A one-dimensional cluster A₃B with contact forces

The real line holds three bosons A of mass 3 and one particle B of mass 5. H = Σpᵢ²/2mᵢ + Σgᵢⱼδ(xᵢ − xⱼ) over six pairs (ħ = 1), where g(AA) = −2 and g(AB) = −1. Is A₃B stable, and where is the bottom E of its spectrum?

Decimal bounds, including those on the margin of stability, are rounded outwards (lower ones down, upper ones up). Percentages come from the printed bounds.

A pair of reduced mass μ has the cusp exp(−κ|x|), with κ = −μg: κ(AA) = 2 × 3/2 = 3 and κ(AB) = 1 × 15/8 = 15/8. So A₂ is bound at −½ × 3 × 2 = −3 and AB is bound at −½ × 15/8 × 1 = −15/16.

Hall–Post: the internal kinetic energy is the sum of the pairs' relative ones with weights (mᵢ + mⱼ)/14, and each weight divides that pair's energy. That gives E ≥ −3 × 3/(3/7) − 3 × (15/16)/(4/7) = −1659/64 ≥ −25.9219.

Barta: E is at least the least Hψ/ψ of any positive ψ. The product ψ of the six cusps cancels every δ, and decays in each gap at the rate a = Σκ of the pairs spanning it. With vᵢ = −∂ᵢ ln ψ/mᵢ, the two orderings up to reflection have
ordering | a | v | Hψ/ψ = −Σ½mv² | probability
AAAB | 63/8, 39/4, 45/8 | −21/8, −5/8, 11/8, 9/8 | −1323/128 − 75/128 − 363/128 − 405/128 = −1083/64 | 7/12
AABA | 63/8, 39/4, 63/8 | −21/8, −5/8, 3/8, 21/8 | −1323/128 − 75/128 − 45/128 − 1323/128 = −1383/64 | 5/12
The least value, in AABA, proves E ≥ −1383/64 ≥ −21.6094. The probabilities go as 1/Πa, and averaging gives E ≤ −151/8 = −18.8750.

The v need not be a gradient. Squaring ∂ᵢ + mᵢvᵢ proves E ≥ −max Σ½mv² whenever the separation speeds of two neighbours, before and after their exchange, add up to at least −2g: 4 for AA and 2 for AB. The optimum rounds to this, with v reversed and negated in mirror images.
ordering | v | Σ½mv²
AAAB | −2.75, −0.75, 1.25, 1.34 | 19.02025
AABA | −2.55, −0.55, 0.45, 2.36 | 19.06815
In AAAB, for instance, AA has 2 × 2 = 4 and AB has 0.09 + 1.91 = 2 with AABA. Hence E ≥ −19.06815.

For an upper bound, let the rate in a gap depend freely on the two groups that it separates: a = 7.8 for A–A₂B, 6.4 for B–A₃ and 9.9 for A₂–AB.
ordering | probability | v | Σ½mv² | contacts Σga
AAAB | 0.5493 | −2.6, −0.7, 7/6, 1.28 | 17.01 | −15.6 − 19.8 − 6.4 = −41.8
AABA | 0.4507 | −2.6, −0.7, 0.42, 2.6 | 21.46 | −15.6 − 9.9 − 7.8 = −33.3
The unrounded entries give E ≤ −18.9537, and sums of 3, 8 and 24 such functions, with identical particles told apart and then symmetrized, give −18.9765, −18.9911 and −18.9958 (1.1 s).

Against E ≤ −18.9958, relative gaps are 36% for Hall–Post, 14% for Barta and 0.25% for the unrounded v, whose bound is −19.0436 (8 ms). Uncertified, the optimum's multipliers (and the trial state) give probability 0.512 (0.533) to AAAB and 0.488 (0.467) to AABA, while ⟨δ⟩ is 4.44 (4.43) for AA and 3.81 (3.81) for AB.

The same bound on the fragments gives thresholds of −12 for B + A₃, at least −6.2865 for A + A₂B and −63/16 for A₂ + AB. So A₃B is stable, by at least 6.9958 and at most 7.0436, against B + A₃.